Entropy of the four-colouring problem on a three-dimensional net with coordination 2, 3, 5 and 6

The infinite net has sites A, B, C and D in each cell (x,y,z). The bonds are A–A(0,0,1), A–C, A–C(0,−1,0), A–D, A–D(0,−1,0), B–D, B–D(0,−1,0), C–D(−1,0,0) and their translates, where a bare letter means cell 0. Each site has one of the colours a, b, c, d, and δᵢⱼ is 1 for equal colours and 0 otherwise. The Boltzmann weight has a factor (1 − δᵢⱼ) for each bond. Z sums these weights on a box of N sites with free boundaries. Bound p = lim (ln Z)/N, the entropy per site.

Bounds are rounded outwards (lower ones down, upper ones up), and the gaps between them come from the printed numbers.

Label sublattices by x + z mod 2, and give the states a, b, c, d independent probabilities (1/2, 0, 0, 1/2) on A₀, B₀, C₁ and D₁; (0, 1/2, 1/2, 0) on A₁, B₁, C₀ and D₀, which breaks no exclusion. No state has an entropy above p, so p ≥ 0.6931.

Order the sites by z, then y, then x, then letter, and write the weight as a product of one factor W per site, which depends on that site and on a few earlier ones, its shield. Summing over the last site turns its W into a number R(shield), and so on backwards, so each site multiplies Z by between min R and max R. Moving a positive factor from some sites in one W to their translates in another leaves p unchanged, and can make R more even. Each site is numbered 0, and its shield 1, 2, … is the first k of its list, but always includes those before the semicolon, with which it interacts.
A: D(0,−1,0), C(0,−1,0), A(0,0,−1); D(−1,0,0), A(0,1,−1), A(0,−1,0), A(1,1,−1), D(1,−1,0)
B: D(0,−1,0); A, A(0,1,−1), A(1,1,−1), D(−1,0,0), D(1,−1,0), A(1,0,−1), C(1,−1,0)
C: A, D(−1,0,0); A(0,1,−1), B, A(0,2,−1), A(1,1,−1), A(1,2,−1), A(−1,2,−1)
D: B, A; A(0,1,−1), C, A(1,1,−1), D(1,−1,0), A(1,0,−1), C(1,−1,0)
Shield states are listed up to permuting the colours. States that break an exclusion within the shield cannot occur, and are left out.

With nothing moved, only the sites that interact with site 0 matter.
A: W = (1 − δ₀₁)(1 − δ₀₂)(1 − δ₀₃), so R(aaa) = 3, R(aab) = R(aba) = R(abb) = 2, R(abc) = 1.
B: W = (1 − δ₀₁), and R = 3 always.
C: W = (1 − δ₀₁)(1 − δ₀₂), so R(aa) = 3, R(ab) = 2.
D: W = (1 − δ₀₁)(1 − δ₀₂), so R(aa) = 3, R(ab) = 2.
Hence 1 × 3 × 2 × 2 ≤ e^(4p) ≤ 3 × 3 × 3 × 3, and 0.621 ≤ p ≤ 1.099.

At k = 2, move factors from 1,2 of D to 0,2 of B.
A: W = (1 − δ₀₁)(1 − δ₀₂)(1 − δ₀₃), so R(aaa) = 3, R(aab) = R(aba) = R(abb) = 2, R(abc) = 1.
B: With the exclusion already obeyed on 1–2, W = (1 − δ₀₁) · (3/2)^δ₀₂, and R = 3/2 + 2 = 7/2 always.
C: W = (1 − δ₀₁)(1 − δ₀₂), so R(aa) = 3, R(ab) = 2.
D: W = (1 − δ₀₁)(1 − δ₀₂) · (2/3)^δ₁₂, and R = 3×2/3 = 2 always.
Hence 1 × 7/2 × 2 × 2 ≤ e^(4p) ≤ 3 × 7/2 × 3 × 2, and 0.659 ≤ p ≤ 1.036.

At k = 4, move factors from 2,3 of A to 0,3 of C; 1,2 of A to 0,4 of D; 1,3 of A to 0,3 of D; 1,2 of C to 0,4 of A and 1,2 of D to 0,2 of B.
A: W = (1 − δ₀₁)(1 − δ₀₂)(1 − δ₀₃) · (4/5)^(δ₁₂ + δ₁₃ + δ₂₃) · (3/2)^δ₀₄, so R(aaaa) = 3×64/125 = 192/125, R(aaab) = 96/125 + 2×64/125 = 224/125, R(aabc) = R(abac) = R(abbc) = 6/5 + 4/5 = 2, R(abca) = R(abcb) = R(abcc) = 1, R(abcd) = 3/2, and otherwise R = 8/5.
B: With the exclusion already obeyed on 1–2, W = (1 − δ₀₁) · (3/2)^δ₀₂, and R = 3/2 + 2 = 7/2 always.
C: W = (1 − δ₀₁)(1 − δ₀₂) · (5/4)^δ₀₃ · (2/3)^δ₁₂, so R(aaba) = R(aabb) = R(aabc) = 5/6 + 2×2/3 = 13/6, R(abca) = R(abcb) = R(abcc) = R(abcd) = 5/4 + 1 = 9/4, and otherwise R = 2.
D: With the exclusion already obeyed on 2–4, W = (1 − δ₀₁)(1 − δ₀₂) · (5/4)^(δ₀₃ + δ₀₄) · (2/3)^δ₁₂, so R(aaab) = 13/6, R(aabb) = 19/8, R(aabc) = 7/3, R(abaa) = R(abba) = 2, R(abac) = R(abbc) = R(abca) = 9/4, R(abcc) = 25/16 + 1 = 41/16, R(abcd) = 5/2.
Hence 1 × 7/2 × 2 × 2 ≤ e^(4p) ≤ 2 × 7/2 × 9/4 × 41/16, and 0.659 ≤ p ≤ 0.925.

Next, arbitrary moved factors are optimized for each side separately, the lower one by a local search. The upper bound is then the Markov entropy decomposition, which replaces the entropy per site by that of a site given its shield. Gaps are relative to Δ ≈ 0.829, the midpoint of the best bounds.
k | shield states | p ≥ | p ≤ | gap/Δ | time
1 | 10 | 0.621 | 1.099 | 58% | 0.08 s
2 | 10 | 0.659 | 1.036 | 45% | 0.08 s
3 | 18 | 0.659 | 0.973 | 38% | 0.1 s
4 | 50 | 0.722 | 0.895 | 21% | 0.1 s
5 | 174 | 0.760 | 0.889 | 16% | 0.2 s
6 | 559 | 0.765 | 0.889 | 15% | 0.2 s
7 | 2,163 | 0.776 | 0.880 | 13% | 0.8 s
8 | 7,979 | 0.781 | 0.876 | 11% | 4 s

The table's lower bounds first beat the product state's at k = 4. The Bethe approximation, 0.8232, is not excluded by the bounds. At k = 6, the upper bound is 1.099 with nothing moved, no better with one-site factors, 0.901 with pairs, 0.894 with triples and 0.889 with four-site factors, as with all factors.